Casimir inequalities for a spin-(½, 2) Heisenberg strip with two sites, one triangle and one square per cell

Each cell n ∈ ℤ has spins aₙ and bₙ of lengths ½ and 2 (ħ = 1), and

H = Σₙ [2 (aₙ·bₙ + aₙ·aₙ₊₁) + aₙ·aₙ₊₂ + bₙ·bₙ₊₂].

Bound the ground-state energy per cell, e, in exact rationals by adding angular momenta.

Bounds are rounded outwards (lower ones down, upper ones up), but a fraction's decimal after ≈ is rounded to the nearest. The gap and percentages come from the printed bounds, and the one after “at most” is rounded up.

Averaged over n, let x = ⟨aₙ·bₙ⟩, y = ⟨aₙ·aₙ₊₁⟩, z = ⟨aₙ·aₙ₊₂⟩ and u = ⟨bₙ·bₙ₊₂⟩, so that e = 2x + 2y + z + u. A block here is two groups of spins, with one coupling inside each and one between them. The pairs in a group of total length A add up to [A(A + 1) − Σs(s + 1)]/2, and groups of lengths A ≥ B have a scalar product in [−B(A + 1), AB]. A block's lowest level, averaged over its images under the lattice's symmetries, is a linear inequality on the means, and a linear program combines these.

Single bonds give x ≥ −3/2, y ≥ −3/4, z ≥ −3/4 and u ≥ −6, so e ≥ −3 − 3/2 − 3/4 − 6 = −45/4 = −11.25.

Blocks of three spins:
- (a₁ + a₂ + a₃)² ≥ 3/4 (spin ½ or more) puts its three pairs' sum at or above (3/4 − 3×3/4)/2, so 2y + z ≥ −3/4 (the last optimum had −9/4).
- b₃·(b₁ + b₅) ≥ −2×(4 + 1), so u ≥ −5 (was −6).
Then e = 2x + (2y + z) + u ≥ −3 − 3/4 − 5 = −35/4 = −8.75. An optimal point is x = −3/2, y = −1/4, z = −1/4, u = −5.

Blocks of four spins:
- b₃·(b₁ + a₃ + b₅) ≥ −2×(9/2 + 1), so x + 2u ≥ −11 (was −23/2).
Then e = (3/2)x + (1/2)(x + 2u) + (2y + z) ≥ −9/4 − 11/2 − 3/4 = −17/2 = −8.5. An optimal point is x = −3/2, y = −1/4, z = −1/4, u = −19/4. Such blocks of five or six gain nothing in x, y, z and u alone.

Bring in the uncoupled p = ⟨aₙ·bₙ₊₁ + bₙ·aₙ₊₁⟩/2, which must cancel in the end:
- With a₁ + b₂ + a₃ of length 1, 2 or 3, 6 a₂·(a₁ + b₂ + a₃) + a₁·b₂ + a₁·a₃ + b₂·a₃ is at least −6 − 11/4 = −35/4, −9 − 3/4 = −39/4 or −12 + 9/4 = −39/4, so 6x + 12y + z + 2p ≥ −39/4.
- a₁·(b₁ + a₃) ≥ −½×(5/2 + 1), so x + z ≥ −7/4.
- a₃·(a₁ + b₃ + a₅) ≥ −½×(3 + 1), so x + 2z ≥ −2.
- With b₁ + b₃ of length 0, 1, 2, 3 or 4, −4 a₂·(b₁ + b₃) + b₁·b₃ is at least −6, −7, −7, −6 or −4, so u − 8p ≥ −7.
Then e = (1/6)(6x + 12y + z + 2p) + (5/24)(x + z) + (5/16)(x + 2z) + (23/48)(x + 2u) + (1/24)(u − 8p) ≥ −13/8 − 35/96 − 5/8 − 253/48 − 7/24 = −785/96 ≈ −8.1771. An optimal point is x = −3/2, y = −17/192, z = −1/4, u = −19/4, p = 9/32.

Bring in the uncoupled q = ⟨aₙ·bₙ₊₂ + bₙ·aₙ₊₂⟩/2, r = ⟨aₙ·aₙ₊₃⟩ and t = ⟨aₙ·aₙ₊₄⟩, which must cancel in the end:
- With a₁ + b₁ + a₃ + b₃ of length 0, 1, 2, 3, 4 or 5, −2 a₂·(a₁ + b₁ + a₃ + b₃) + a₁·b₁ + a₁·a₃ + a₁·b₃ + b₁·a₃ + b₁·b₃ + a₃·b₃ is at least −27/4, −27/4, −23/4, −15/4, −3/4 or 13/4, so 2x − 4y + z + u − 4p + 2q ≥ −27/4.
- With a₁ + a₂ + a₃ + b₃ of length ½, 3/2, 5/2 or 7/2, −5 a₅·(a₁ + a₂ + a₃ + b₃) + a₁·a₂ + a₁·a₃ + a₁·b₃ + a₂·a₃ + a₂·b₃ + a₃·b₃ is at least −5/4 − 15/4 = −5, −15/4 − 9/4 = −6, −25/4 + 1/4 = −6 or −35/4 + 15/4 = −5, so x + 2y − 4z + p − 4q − 5r − 5t ≥ −6.
- With a₁ + a₂ + b₃ + a₄ + a₅ of length 0, 1, 2, 3 or 4, 8 a₃·(a₁ + a₂ + b₃ + a₄ + a₅) + a₁·a₂ + a₁·b₃ + a₁·a₄ + a₁·a₅ + a₂·b₃ + a₂·a₄ + a₂·a₅ + b₃·a₄ + b₃·a₅ + a₄·a₅ is at least −9/2, −23/2, −27/2, −29/2 or −29/2, so 8x + 18y + 17z + 2p + 2q + 2r + t ≥ −29/2.
- With a₁ + b₁ of length 3/2 or 5/2, −5 a₃·(a₁ + b₁) + a₁·b₁ is at least −15/4 − 3/2 = −21/4 or −25/4 + 1 = −21/4, so x − 5z − 5q ≥ −21/4.
- With a₁ + a₅ and a₃ + b₃ of lengths (0, 3/2), (0, 5/2), (1, 3/2) or (1, 5/2), −10 (a₁ + a₅)·(a₃ + b₃) + 15 a₁·a₅ + 4 a₃·b₃ is at least 0 − 45/4 − 6 = −69/4, 0 − 45/4 + 4 = −29/4, −15 + 15/4 − 6 = −69/4 or −25 + 15/4 + 4 = −69/4, so 4x − 20z − 20q + 15t ≥ −69/4.
- With a₃ + b₃ of length 3/2 or 5/2, (b₁ + b₅)·(a₃ + b₃) + 2 a₃·b₃ is at least −15/2 − 3 = −21/2 or −25/2 + 2 = −21/2, so x + u + q ≥ −21/4.
- With a₁ + a₂ + a₄ + a₅ of length 0, 1 or 2, −b₃·(a₁ + a₂ + a₄ + a₅) + a₁·a₂ + a₁·a₄ + a₁·a₅ + a₂·a₄ + a₂·a₅ + a₄·a₅ is at least 0 − 3/2 = −3/2, −2 − 1/2 = −5/2 or −4 + 3/2 = −5/2, so 2y + z − 2p − 2q + 2r + t ≥ −5/2.
Then e = (73/1634)(2x − 4y + z + u − 4p + 2q) + (52/817)(x + 2y − 4z + p − 4q − 5r − 5t) + (177/1634)(8x + 18y + 17z + 2p + 2q + 2r + t) + (461/4902)(x − 5z − 5q) + (26/2451)(4x − 20z − 20q + 15t) + (91/817)(x + 2u) + (63/86)(x + u + q) + (83/1634)(2y + z − 2p − 2q + 2r + t) ≥ −1971/6536 − 312/817 − 5133/3268 − 3227/6536 − 299/1634 − 1001/817 − 1323/344 − 415/3268 = −53131/6536 ≈ −8.1290.

All two-group blocks of up to six among nine consecutive spins (ordered a₁, b₁, a₂, …), with 13 unknowns, give e ≥ −8.0963 from 12 inequalities, a separate certificate that is not printed. The uncoupled p, q, r and t were picked with hindsight, by trying subsets of the means in this program's certificate.

From above, take products of blocks in which two groups at full length are coupled to their least total spin. The projection theorem gives the moments, and a bond between blocks has their product. Periods of 1, 2, 3 and 4 cells were searched.
- Single spins, repeated every four cells: point a₁, b₂, b₃, a₄ up and b₁, a₂, a₃, b₄ down. Then x = −1, y = (−2×1/4 + 2×1/4)/4 = 0, z = −1/4 and u = −4, so e ≤ −25/4 = −6.25.
- Pairs, repeated every four cells: couple b₁ with a₁ to total spin 3/2, pointing up, so that ⟨a₁·b₁⟩ = −3/2, ⟨bᶻ₁⟩ = 9/5 and ⟨aᶻ₁⟩ = −3/10; likewise b₂ with a₂, pointing down; likewise b₃ with a₃, pointing down; likewise b₄ with a₄, pointing up. Then x = −3/2, y = (−2×9/100 + 2×9/100)/4 = 0, z = −9/100 and u = −81/25, so e ≤ −633/100 = −6.33.
- Up to four spins, repeated every four cells: couple a₁ + b₂ (spin 5/2) with a₂ to total spin 2, pointing up, so that ⟨a₁·a₂⟩ = −7/20, ⟨a₂·b₂⟩ = −7/5, ⟨aᶻ₁⟩ = 7/15, ⟨bᶻ₂⟩ = 28/15 and ⟨aᶻ₂⟩ = −1/3; couple b₃ + a₄ (spin 5/2) with a₃ to total spin 2, pointing up, so that ⟨a₃·b₃⟩ = −7/5, ⟨a₃·a₄⟩ = −7/20, ⟨bᶻ₃⟩ = 28/15, ⟨aᶻ₄⟩ = 7/15 and ⟨aᶻ₃⟩ = −1/3; point b₁, b₄ down. Then x = (−2×14/15 − 2×7/5)/4 = −7/6, y = (−2×7/20 + 1/9 + 49/225)/4 = −167/1800, z = −7/45 and u = −56/15, so e ≤ −5767/900 ≈ −6.4078.

Numerically, locally translation-invariant density matrices on 7 spins certify e ≥ −8.767 (2 s for the best cluster tried), and a matrix-product state of bond dimension 32 certifies e ≤ −7.507 (2 s). The gap between the rational bounds −8.0963 (from all two-group blocks) and −5767/900 is 1.689, about 22% of |e| ≈ 7.507. By the numerical bounds, the rational lower bound's own error is at most 35% of that gap.

The matrix-product state has x = −1.3763, y = −0.0383, z = −0.2323, u = −4.4456, p = 0.0358, q = 0.8927, r = 0.0123 and t = 0.1711 (uncertified). Its excess over −53131/6536, which includes its own error, is the sum of each inequality's slack times its multiplier:

inequality | slack | multiplier | product
2x − 4y + z + u − 4p + 2q ≥ −27/4 | 1.1149 | 73/1634 | 0.0498
x + 2y − 4z + p − 4q − 5r − 5t ≥ −6 | 1.0243 | 52/817 | 0.0652
8x + 18y + 17z + 2p + 2q + 2r + t ≥ −29/2 | 0.9038 | 177/1634 | 0.0979
x − 5z − 5q ≥ −21/4 | 0.5717 | 461/4902 | 0.0538
4x − 20z − 20q + 15t ≥ −69/4 | 1.1033 | 26/2451 | 0.0117
x + 2u ≥ −11 | 0.7325 | 91/817 | 0.0816
x + u + q ≥ −21/4 | 0.3208 | 63/86 | 0.2350
2y + z − 2p − 2q + 2r + t ≥ −5/2 | 0.5298 | 83/1634 | 0.0269

These products, from the rounded means, add up to 0.6219.

With coupling J on the z and u bonds, e = 2x + 2y + Jz + Ju. Keep to coupled pairs. Other blocks then matter too:
- a₁·(b₁ + a₂) ≥ −½×(5/2 + 1), so x + y ≥ −7/4.
- a₃·(a₁ + a₅) ≥ −½×(1 + 1), so z ≥ −1/2.

J | optimal x, y, z, u | e ≥
0 to 5/2 | −3/2, −1/4, −1/4, −19/4 | −7/2 − 5J
5/2 to 8 | −1, −1/8, −1/2, −5 | −9/4 − (11/2)J